An electron in an island with two mirror planes and 11 facets

In nm, the crystal is cut out by z ≥ 0, x ≤ 4, x + y ≤ 7, x + z ≤ 9 and y + 2z ≤ 11, with their images under sign changes of x and y. Bound the lowest eigenvalue λ of the continuum −∇² with hard walls, and the confinement energy 38.1λ/m meV for an effective mass of m = 0.25 electron masses.

Bounds are rounded outwards (lower ones down, upper ones up). Gaps, percentages and energies in meV come from the printed bounds.

facet | copies | corners | area | distance from (0, 0, 5/2) | copies×area/distance
z = 0 | 1 | (−4, −3, 0), (0, −7, 0), (4, −3, 0), (4, 3, 0), (0, 7, 0), (−4, 3, 0) | 80 | 5/2 | 32
x = 4 | 2 | (4, −3, 0), (4, 3, 0), (4, 3, 4), (4, 1, 5), (4, −1, 5), (4, −3, 4) | 28 | 4 | 14
x + y = 7 | 4 | (4, 3, 0), (0, 7, 0), (0, 7, 2), (4, 3, 4) | 12√2 | 7√2/2 | 96/7
x + z = 9 | 2 | (4, −1, 5), (4, 1, 5), (7/2, 0, 11/2) | √2/2 | 13√2/4 | 4/13
y + 2z = 11 | 2 | (−4, 1, 5), (−7/2, 0, 11/2), (7/2, 0, 11/2), (4, 1, 5), (4, 3, 4), (0, 7, 2), (−4, 3, 4) | 79√5/4 | 6√5/5 | 395/12

The volume is 200/3 + 224/3 + 112 + 13/6 + 79 = 669/2, and a ball of that volume has a lower level (Faber–Krahn), so λ ≥ 0.5322. A trial state that is constant on scaled copies of the surface gives λ ≤ π²Σ(area/distance)/(3×volume) ≈ π²×92.939/(3×334.50), at most 0.9141.

The section at height z has the area S = 80 for 0 ≤ z ≤ 2, 48 + 32z − 8z² for 2 ≤ z ≤ 4, 176 − 32z for 4 ≤ z ≤ 5 and 396 − 116z + 8z² for 5 ≤ z ≤ 11/2. By Faber–Krahn in the plane it costs at least V = (2.4048255…)²π/S, so the lowest level of −f″ + Vf is a lower bound. With each slab's least V, integrate −f″ + Vf = 0.596f downwards from f(11/2) = 0:

down to z | largest S | V ≥ | −f′/f
5.25 | 7.500 | 2.42 | 4.15
5 | 16.00 | 1.13 | 2.11
4.75 | 24.00 | 0.757 | 1.41
4.5 | 32.00 | 0.567 | 1.04
4.25 | 40.00 | 0.454 | 0.795
4 | 48.00 | 0.378 | 0.617
3.75 | 55.50 | 0.327 | 0.476
3.5 | 62.00 | 0.293 | 0.357
3.25 | 67.50 | 0.269 | 0.252
3 | 72.00 | 0.252 | 0.155
2.75 | 75.50 | 0.240 | 0.063
2.5 | 78.00 | 0.232 | −0.028
2.25 | 79.50 | 0.228 | −0.122
2 | 80.00 | 0.227 | −0.221
1.75 | 80.00 | 0.227 | −0.333
1.5 | 80.00 | 0.227 | −0.465
1.25 | 80.00 | 0.227 | −0.632
1 | 80.00 | 0.227 | −0.862
0.75 | 80.00 | 0.227 | −1.22
0.5 | 80.00 | 0.227 | −1.90
0.25 | 80.00 | 0.227 | −3.81
0 | 80.00 | 0.227 | −95

With no node, λ ≥ 0.596. Among states even under x → −x and y → −y, Liu's Crouzeix–Raviart bound (10086 faces) puts the first two levels above 0.653 and 1.27. Given the second, Lehmann–Goerisch turns each Ritz upper bound into a lower one, here with polynomials on 66 tetrahedra:

degree | functions | lower | upper | gap/upper | time
2 | 78 | 0.695 | 0.741 | 6.2% | 20 ms
3 | 273 | 0.7195 | 0.7207 | 0.17% | 40 ms
4 | 660 | 0.72005 | 0.72021 | 0.022% | 0.1 s
6 | 2274 | 0.720137 | 0.720153 | 0.0022% | 0.4 s

With 0.720137 ≤ λ ≤ 0.720153, the energy is 109.748 to 109.752 meV, of which Faber–Krahn proves 74% and the slices 83%. The lowest level that is odd under x → −x lies in [1.1946, 1.1960], by the same method, so it is 72.30 to 72.53 meV higher. The lowest level that is odd under y → −y lies in [1.13323, 1.13368], by the same method, so it is 62.952 to 63.024 meV higher.